Choosing moments to bound the energy of a C₁₂H₁₂ non-Kekulé diradical with one octagon in the Hubbard model

The molecule is C₁₂H₁₂, with the SMILES [CH2]C1=CC(=C)C([CH2])=CC(=C)C=C1. Its 12 carbons, numbered in that order, have one π orbital each, and the 12 bonds are 1–2–3–4–5, 6–7, 8–9–10, 11–12, 2–12, 4–6, 6–8 and 9–11. The Hamiltonian is H = −t Σ hᵢⱼ + U Σ nᵢ↑nᵢ↓, where hᵢⱼ = Σσ (c†ᵢσ cⱼσ + h.c.) hops along a bond. Here t = 1 and U = 3, so energies are in units of t.

E₀ is the lowest energy of this finite lattice model with 12 π electrons. Which of 10 families of constraints raise a lower bound on it most?

Bounds are rounded outwards (lower ones down, upper ones up), and in the table of candidates, shares between 1.5% and 2% are rounded down. Unless stated otherwise, gaps and percentages come from the printed numbers.

The Hückel levels are ±2.247, ±1.732 (twice), ±0.802, ±0.555 and 0 (twice), so 12 free electrons leave an open shell, with two in the two orbitals at 0, at a total of −14.14. With the interaction, the best determinant found, which breaks spin symmetry with |n↑ − n↓| up to 0.81, gives E₀ ≤ −6.884, and a Lanczos vector of spin 0 over 853,776 determinants gives E₀ ≤ −7.835. Their difference, 0.951, serves as the correlation energy.

A ground state makes the matrix ⟨A†B⟩ positive semidefinite for A, B in any list of operators, and has ⟨A†(Σnᵢ − 12)⟩ = 0, so the least ⟨H⟩ under these conditions is a lower bound. The first list has 1, cᵢσ, nᵢ, nᵢ↑nᵢ↓, cᵢ↑cᵢ↓, the spins Sᵢ and their adjoints. Averaging over spin rotations, particle–hole conjugation and the symmetry (1↔10, 2↔9, 3↔8, 4↔6, 5↔7, 11↔12) leaves 171 unknown moments, and the bound is −14.136, which up to rounding is no better than dropping the interaction. No state has the optimal moments found. They make atom 2 empty, single and double with probabilities p₀ = 0.000, p₁ = 1.000 and p₂ = 0.000, for which Cauchy–Schwarz limits √(⟨h₁₂⟩² + ⟨h₂₃⟩² + ⟨h₂,₁₂⟩²) to √(8p₁)(√p₀ + √p₂) = 0.00, yet they have √(1.429² + 1.062² + 0.828²) = 1.96.

At atom 2 the equations of motion are
  [c₂↑, H] = −c₁↑ − c₃↑ − c₁₂↑ + 3n₂↓c₂↑,
  [n₂↓c₂↑, H] = 3n₂↓c₂↑ − (n₂↓c₁↑ − S⁻₂c₁↓ + c†₁↓c₂↑c₂↓) − (n₂↓c₃↑ − S⁻₂c₃↓ + c†₃↓c₂↑c₂↓) − (n₂↓c₁₂↑ − S⁻₂c₁₂↓ + c†₁₂↓c₂↑c₂↓).
They suggest some of these 10 candidates, each taken together with adjoints, spin-rotated images and i ↔ j:
- Hubbard operators: nᵢ↓cᵢ↑ on the 12 atoms
- hops: Σσ c†ᵢσ cⱼσ on the 12 bonds
- spin-flip hops: c†ᵢ↑cⱼ↓ on the 12 bonds
- spin-dressed electrons: Sᶻᵢcⱼ↑ + S⁻ᵢcⱼ↓ on the 12 bonds
- pair-dressed holes: c†ⱼ↓cᵢ↑cᵢ↓ on the 12 bonds
- spin-3/2 operators: S⁺ᵢcⱼ↓ on the 12 bonds
- assisted hops: Σσ (nᵢ,−σ − ½)c†ᵢσ cⱼσ on the 12 bonds
- distant charge dressings: nᵢcₖ↑ on the 16 pairs i, k two bonds apart
- three-site operators: the spin-½ parts of c†cc, one factor per atom, on the 16 connected triples
- two-site density matrices: ρ ⪰ 0 on the 12 bonds

Each round tries every candidate left. The table gives the share of the remaining gap that it closes, and the best is kept. A row ends when its family is kept, and too large means over 3500 moments. We stop after five rounds. Figures for sets whose bounds aren't printed use unrounded values.

candidate | round 1 | round 2 | round 3 | round 4 | round 5
Hubbard operators | 84%
hops | 44% | 0% | 0% | 3% | 9%
spin-flip hops | 1% | 0% | 9% | 0.1% | 1%
spin-dressed electrons | 0% | 57%
pair-dressed holes | 48% | 7% | 2% | 12%
spin-3/2 operators | 0% | 0% | 23% | 0% | 0%
assisted hops | 42% | 0% | 0% | 1.6% | 7%
distant charge dressings | 0% | 6% | 2% | 9% | too large
three-site operators | 0% | 13% | 44%
two-site density matrices | 33% | 0% | 0% | 0.2% | 4%

round | added | moments | largest block | seconds for the kept set | E₀ ≥ | gap/correlation energy
1 | Hubbard operators | 222 | 12 | 0.08 | −8.850 | 107%
2 | spin-dressed electrons | 405 | 24 | 0.2 | −8.276 | 46%
3 | three-site operators | 2235 | 72 | 16 | −8.082 | 26%
4 | pair-dressed holes | 2877 | 84 | 30 | −8.052 | 23%
5 | hops | 2939 | 84 | 32 | −8.033 | 21%

The spin-dressed electrons work together with the Hubbard operators: they raise the bound by under 0.001 in round 1, but by 0.574 in round 2. Once the Hubbard operators are in, the gain from pair-dressed holes falls from 3.012 to 0.068. Leaving one family out of the final set multiplies its gap by 2.0 (Hubbard operators), 3.1 (spin-dressed electrons), 2.1 (three-site operators), 1.22 (pair-dressed holes) and 1.10 (hops).

Here are some uncertified moments of the optima found, beside the symmetry-averaged trial state's. Spin correlations are left out where the energy needn't fix them yet.

moment | round 1 | round 2 | round 5 | trial state
⟨n₁↑n₁↓⟩ | 0.063 | 0.076 | 0.081 | 0.087
⟨n₂↑n₂↓⟩ | 0.140 | 0.144 | 0.149 | 0.152
⟨n₃↑n₃↓⟩ | 0.090 | 0.106 | 0.115 | 0.116
⟨n₄↑n₄↓⟩ | 0.136 | 0.142 | 0.148 | 0.151
⟨n₅↑n₅↓⟩ | 0.066 | 0.079 | 0.084 | 0.087
⟨h₁₂⟩ | 1.174 | 1.162 | 1.145 | 1.203
⟨h₂₃⟩ | 0.961 | 0.953 | 0.964 | 0.923
⟨h₂,₁₂⟩ | 0.884 | 0.829 | 0.823 | 0.760
⟨h₃₄⟩ | 0.998 | 0.982 | 0.987 | 0.956
⟨h₄₅⟩ | 1.211 | 1.195 | 1.179 | 1.210
⟨S₁·S₂⟩ | – | −0.363 | −0.328 | −0.352
⟨S₂·S₃⟩ | – | −0.264 | −0.222 | −0.206
⟨S₂·S₁₂⟩ | – | −0.215 | −0.162 | −0.132
⟨S₃·S₄⟩ | – | −0.276 | −0.232 | −0.222

The mean occupations per one-electron orbital, each rounded on its own, are:

level | round 1 | round 2 | round 5 | trial state
−2.247 | 1.948 | 1.911 | 1.913 | 1.911
−1.732 | 1.918 | 1.892 | 1.891 | 1.883
−0.802 | 1.730 | 1.769 | 1.756 | 1.739
−0.555 | 1.595 | 1.693 | 1.698 | 1.692
0.000 | 1.000 | 1.000 | 1.000 | 1.000
0.555 | 0.405 | 0.307 | 0.302 | 0.308
0.802 | 0.270 | 0.231 | 0.244 | 0.261
1.732 | 0.082 | 0.108 | 0.109 | 0.117
2.247 | 0.051 | 0.089 | 0.087 | 0.089

With the multipliers checked in interval arithmetic, the families kept give −8.033 ≤ E₀ ≤ −7.835. For other values of U, here is the bracket with the first list and Hubbard operators, and the share of it that one more family closes.

U | 1 | 2 | 4 | 8 | 16
E₀ ≤ | −11.560 | −9.477 | −6.567 | −3.783 | −1.974
E₀ ≥ | −11.920 | −10.200 | −7.770 | −5.061 | −2.848
hops | 0% | 0% | 0% | 0% | 0%
spin-flip hops | 0% | 0% | 0% | 0% | 0%
spin-dressed electrons | 55% | 56% | 56% | 57% | 60%
pair-dressed holes | 9% | 8% | 6% | 5% | 2%
spin-3/2 operators | 0% | 0% | 0% | 0% | 0%
assisted hops | 0% | 0% | 0% | 0% | 0%
distant charge dressings | 14% | 9% | 4% | 1% | 0.1%
three-site operators | 10% | 12% | 13% | 10% | 5%
two-site density matrices | 0% | 0% | 0% | 0% | 0%